Effective mass along ∇z from the ground state's density, in a rhombohedral lattice with space group R3̄m

In the infinite continuum, H = −∇² + (∇²√ρ)/√ρ has ground state √ρ, where

ρ = 1 − 0.35 C₁ − 0.2 C₂
C₁ = cos 3z
C₂ = cos(x + z) + cos(y − z) + cos(x − y − z)

The coordinates are the phases of the reciprocal basis vectors, in which ∇² = ∂x² + ∂x∂y + ∂y² + 0.1∂z². For small k along ∇z the lowest band is φ|k|². Bound φ = m/m*, which is also a mean-field condensate's superfluid fraction at this density.

Bounds are rounded outwards (lower ones down, upper ones up). Percentages come from the printed numbers.

For periodic u, the state √ρ exp(iκ(z + u)) has energy κ²J, where J = ⟨ρ|∇(z + u)|²⟩ is a mean over the cell. The best u is exact to order κ², so φ = min J/0.1. Term by term, 0.05 ≤ ρ ≤ 1.95, so φ ≥ 0.05. By Cauchy–Schwarz, any conserved current also gives a lower bound. A uniform one gives φ ≥ 1/⟨1/ρ⟩ ≥ 0.80, and straight streamlines (Leggett) the mean of each line's harmonic mean, φ ≥ 0.82. At fixed z, ρ averages to 1 − 0.35 cos 3z, so the best u(z) gives the harmonic mean of that, φ ≤ 0.937.

Any u has a residual r = ∇·ρ∇(z + u), and correcting it would lower J by exactly ⟨r (−∇·ρ∇)⁻¹ r⟩. Replacing ρ there by its extremes puts the minimum between J − R/0.05 and J − R/1.95, where R = ⟨r (−∇²)⁻¹ r⟩. These six waves are needed, with −∇²f = tf:

wave | t | mean square
f₁ = sin 3z | 0.9 | 1/2
f₂ = sin(x + z) − sin(y − z) − sin(x − y − z) | 1.1 | 3/2
f₃ = sin(x − 2z) − sin(y + 2z) − sin(x − y + 2z) | 1.4 | 3/2
f₄ = sin(x + 4z) − sin(y − 4z) − sin(x − y − 4z) | 2.6 | 3/2
f₅ = sin 6z | 3.6 | 1/2
f₆ = sin(2x + 2z) − sin(2y − 2z) − sin(2x − 2y − 2z) | 4.4 | 3/2

∇z·∇C₁ = −0.3 f₁ and ∇z·∇C₂ = −0.1 f₂. So u = 0 has r = 0.105 f₁ + 0.02 f₂ and R = 0.105²×(1/2)/0.9 + 0.02²×(3/2)/1.1 ≈ 0.0066705, giving −0.335 ≤ φ ≤ 0.966, which gains nothing from below. Next vary u in f₁ and f₂.

−∇·(C₁∇f₁) = (9/10) f₅
−∇·(C₂∇f₁) = −(3/10) f₃ + (3/5) f₄
−∇·(C₁∇f₂) = (2/5) f₃ + (7/10) f₄
−∇·(C₂∇f₂) = −(7/10) f₃ + (11/10) f₆

With coefficients c₁ and c₂, J = 0.1 − 0.105 c₁ − 0.06 c₂ + 0.45 c₁² + 1.65 c₂². Near its minimum, u = 0.12 f₁ + 0.02 f₂ has J ≈ 0.09334 and
r = −0.003 f₁ − 0.002 f₂ − 0.0072 f₃ + 0.0193 f₄ + 0.0378 f₅ + 0.0044 f₆.
Then R ≈ 0.000486 (its largest parts being 44% from f₄, 41% from f₅ and 11% from f₃), so 0.836 ≤ φ ≤ 0.931. The best u has the symmetry of ∇z·∇ρ, and all such waves up to a cutoff give:

symmetrized waves in u | J/0.1 ≤ | φ ≥ | φ ≤ | width/(1 − φ) | time
2 with t ≤ 1.1 | 0.934 | 0.844 | 0.932 | 121% | 5 ms
5 with t ≤ 3.5 | 0.931 | 0.881 | 0.930 | 67% | 0.9 ms
11 with t ≤ 5.9 | 0.9278 | 0.9225 | 0.9277 | 7.1% | 1 ms
25 with t ≤ 11 | 0.9274 | 0.9262 | 0.9274 | 1.6% | 5 ms
57 with t ≤ 20.6 | 0.92724 | 0.92709 | 0.92724 | 0.21% | 2 ms
126 with t ≤ 36.9 | 0.927219 | 0.927200 | 0.927219 | 0.026% | 7 ms
278 with t ≤ 65.1 | 0.9272161 | 0.9272145 | 0.9272161 | 0.0022% | 9 ms

So 1.0784972 ≤ m*/m ≤ 1.0784991. Second order in ρ − 1 gives 1 − 0.0066705/0.1, which is provably too high, by about 8.4% of 1 − φ. Along ∇x, φ lies in [0.9696, 0.9697], so that direction is lighter.

Changing the modulation gives:

ρ | second order | certified φ
1 − 0.175 C₁ − 0.1 C₂ | 0.9833 | [0.9830, 0.9831]
1 − 0.2 C₂ | 0.9945 | [0.9944, 0.9945]
1 − 0.35 C₁ | 0.9388 | [0.9367, 0.9368]